Four bosons in a box, in one dimension

Four bosons (ħ = m = 1) move in the continuum between hard walls at x = ±2. They have the Rydberg-dressed repulsion w(r) = 1/[1 + r⁶]. E is the lowest level, and E′ the second level.

Bounds, including those on one-particle levels, are rounded outwards (lower ones down, upper ones up). Gaps come from the printed numbers.

The lowest one-particle levels are:
orbital | free wavenumber | energy | certified at least
1 | (1/4)π | 0.308 | 0.308
2 | (1/2)π | 1.234 | 1.233
3 | (3/4)π | 2.776 | 2.775
4 | π | 4.935 | 4.934
5 | (5/4)π | 7.711 | 7.710
Dropping w gives E ≥ 4 × 0.308 = 1.232.

A preliminary trial state gives E ≤ 4.65. Bazley's inequality w ≥ P[P(w + c)⁻¹P]⁻¹P − c holds for any projection P and shift c > 0. If P keeps the orbital products with energy under the cutoff 4.65 + 6c, all others stay at or above 4.65, and a finite matrix gives the bound. Projected singly, the pairs in the orbitals (1,1,1,1), even or odd under exchange, would trade means for harmonic means:
pair | number | ⟨w⟩ | 1/⟨1/(w + 0.5)⟩ − 0.5
(1,1) even | 6 | 0.659 | 0.489
First order is about 1.232 + 6 × 0.659 ≈ 5.186. The cutoff 7.65 keeps 13 states and gives 4.589. The best trial state's main configurations in the first eight orbitals have these uncertified weights.
orbitals | energy | in that matrix's lowest state | in the best trial state
(1,1,1,1) | 4 × 0.308 = 1.232 | 0.7888 | 0.7973
(1,1,1,3) | 3 × 0.308 + 2.775 = 3.699 | 0.1171 | 0.1097
(1,1,2,2) | 2 × 0.308 + 2 × 1.233 = 3.082 | 0.0897 | 0.0874
(2,2,2,2) | 4 × 1.233 = 4.932 | 0.0040 | 0.0040
(1,2,2,3) | 0.308 + 2 × 1.233 + 2.775 = 5.549 | 0.0004 | 0.0004
(1,1,1,5) | 3 × 0.308 + 7.710 = 8.634 | left out | 0.0004
(1,3,3,3) | 0.308 + 3 × 2.775 = 8.633 | left out | 0.0003
all others | – | under 0.0005 | 0.0005

Rayleigh–Ritz gives upper bounds, and gaps are relative to w's effect, 3.41.
c | cutoff | states | lower | upper | gap | time
0.5 | 7.65 | 13 | 4.589 | 4.651 | 1.8% | 30 ms
1.5 | 13.65 | 40 | 4.628 | 4.645 | 0.50% | 30 ms
3 | 22.65 | 100 | 4.6377 | 4.6432 | 0.16% | 40 ms
7 | 46.65 | 389 | 4.64224 | 4.64240 | 0.0047% | 0.11 s
15 | 94.65 | 1474 | 4.6423739 | 4.6423771 | 9.4×10⁻⁵% | 1.4 s
So 4.6423739 ≤ E ≤ 4.6423771. The trial state has ⟨Σw⟩ ≈ 2.95 and largest natural occupations 3.795, 0.192, 0.013, under 0.001.

The same method encloses the other states.
state | bound without w | main orbitals and weight | lower | upper | minus E
second level | 2.157 | (1,1,1,2), 76% | 5.9262791 | 5.9262842 | [1.2839020, 1.2839103]
third level | 3.082 | (1,1,2,2), 42% | 6.8333498 | 6.8333548 | [2.1909727, 2.1909809]

Other repulsions give:
w | E | E′ − E
0.1/[1 + r⁶] | [1.62329, 1.62331] | [0.96264, 0.96267]
0.25/[1 + r⁶] | [2.18557, 2.18558] | [1.02032, 1.02034]
0.5/[1 + r⁶] | [3.06565, 3.06568] | [1.11583, 1.11592]
1.5/[1 + r⁶] | [6.03960, 6.03992] | [1.42162, 1.42228]